Effective mass along ∇x from the ground state's density, in an oblique lattice with plane group p1

In the infinite continuum, H = −∇² + (∇²√ρ)/√ρ has ground state √ρ, where

ρ = 1 + 0.1 C₁ − 0.35 C₂ − 0.35 C₃
C₁ = sin x
C₂ = cos y
C₃ = cos(x − y)

The coordinates are the phases of the reciprocal basis vectors, in which ∇² = ∂x² + 0.5∂x∂y + 1.25∂y². For small k along ∇x the lowest band is φ|k|². Bound φ = m/m*, which is also a mean-field condensate's superfluid fraction at this density.

Bounds are rounded outwards (lower ones down, upper ones up). Percentages come from the printed numbers.

For periodic u, the state √ρ exp(iκ(x + u)) has energy κ²J, where J = ⟨ρ|∇(x + u)|²⟩ is a mean over the cell. The best u is exact to order κ², so φ = min J. Subdividing the cell proves 0.27 ≤ ρ ≤ 1.73, so φ ≥ 0.27. By Cauchy–Schwarz, any conserved current also gives a lower bound. A uniform one gives φ ≥ 1/⟨1/ρ⟩ ≥ 0.84. At fixed x, ρ averages to 1 + 0.1 sin x, so the best u(x) gives the harmonic mean of that, φ ≤ 0.995.

Any u has a residual r = ∇·ρ∇(x + u), and correcting it would lower J by exactly ⟨r (−∇·ρ∇)⁻¹ r⟩. Replacing ρ there by its extremes puts the minimum between J − R/0.27 and J − R/1.73, where R = ⟨r (−∇²)⁻¹ r⟩. These twelve waves are needed, with −∇²f = tf:

wave | t | mean square
f₁ = cos x | 1 | 1/2
f₂ = sin y | 1.25 | 1/2
f₃ = sin(x − y) | 1.75 | 1/2
f₄ = sin x | 1 | 1/2
f₅ = cos y | 1.25 | 1/2
f₆ = cos(x − y) | 1.75 | 1/2
f₇ = cos(x + y) | 2.75 | 1/2
f₈ = sin 2x | 4 | 1/2
f₉ = cos(2x − y) | 4.25 | 1/2
f₁₀ = sin(x − 2y) | 5 | 1/2
f₁₁ = sin 2y | 5 | 1/2
f₁₂ = sin(2x − 2y) | 7 | 1/2

∇x·∇C₁ = f₁, ∇x·∇C₂ = −0.25 f₂ and ∇x·∇C₃ = −0.75 f₃. So u = 0 has r = 0.1 f₁ + 0.0875 f₂ + 0.2625 f₃ and R = 0.1²×(1/2)/1 + 0.0875²×(1/2)/1.25 + 0.2625²×(1/2)/1.75 ≈ 0.02775, giving 0.897 ≤ φ ≤ 0.984. Next vary u in f₁, f₂ and f₃.

−∇·(C₁∇f₁) = f₈
−∇·(C₂∇f₁) = (3/8) f₆ + (5/8) f₇
−∇·(C₃∇f₁) = (1/8) f₅ + (7/8) f₉
−∇·(C₁∇f₂) = (1/2) f₆ − (3/4) f₇
−∇·(C₂∇f₂) = (5/4) f₁₁
−∇·(C₃∇f₂) = (1/8) f₄ − (9/8) f₁₀
−∇·(C₁∇f₃) = (1/2) f₅ − (5/4) f₉
−∇·(C₂∇f₃) = (3/8) f₄ + (11/8) f₁₀
−∇·(C₃∇f₃) = (7/4) f₁₂

With coefficients c₁, c₂ and c₃, J = 1 − 0.1 c₁ − 0.0875 c₂ − 0.2625 c₃ + 0.5 c₁² + 0.625 c₂² + 0.875 c₃². Near its minimum, u = 0.1 f₁ + 0.07 f₂ + 0.15 f₃ has J ≈ 0.97225 and
r = 0.02275 f₄ − 0.003125 f₅ + 0.009625 f₆ + 0.027125 f₇ − 0.01 f₈ + 0.049375 f₉ + 0.044625 f₁₀ + 0.030625 f₁₁ + 0.091875 f₁₂.
Then R ≈ 0.00162 (its largest parts being 37% from f₁₂, 18% from f₉ and 16% from f₄), so 0.9662 ≤ φ ≤ 0.9714. The best u has the symmetry of ∇x·∇ρ, and all such waves up to a cutoff give:

symmetrized waves in u | J ≤ | φ ≥ | φ ≤ | width/(1 − φ) | time
6 with t ≤ 1.75 | 0.9720 | 0.9668 | 0.9712 | 15% | 1 ms
16 with t ≤ 5 | 0.9712 | 0.9684 | 0.9708 | 8.1% | 0.9 ms
38 with t ≤ 12.25 | 0.97031 | 0.97016 | 0.97029 | 0.44% | 5 ms
86 with t ≤ 29.75 | 0.9702551 | 0.9702490 | 0.9702541 | 0.017% | 2 ms
192 with t ≤ 65.75 | 0.97025279 | 0.97025271 | 0.97025278 | 0.00024% | 11 ms

So 1.03065924 ≤ m*/m ≤ 1.03065933. Second order in ρ − 1 gives 1 − 0.02775, which is provably too high, by about 6.7% of 1 − φ. Along ∇y, φ lies in [0.9010, 0.9011], so that direction is heavier.

Changing the modulation gives:

ρ | second order | certified φ
1 + 0.05 C₁ − 0.175 C₂ − 0.175 C₃ | 0.9931 | [0.9929, 0.9930]
1 − 0.35 C₂ − 0.35 C₃ | 0.9773 | [0.9758, 0.9759]
1 + 0.1 C₁ − 0.35 C₃ | 0.9753 | [0.9743, 0.9744]
1 + 0.1 C₁ − 0.35 C₂ | 0.9919 | [0.9916, 0.9917]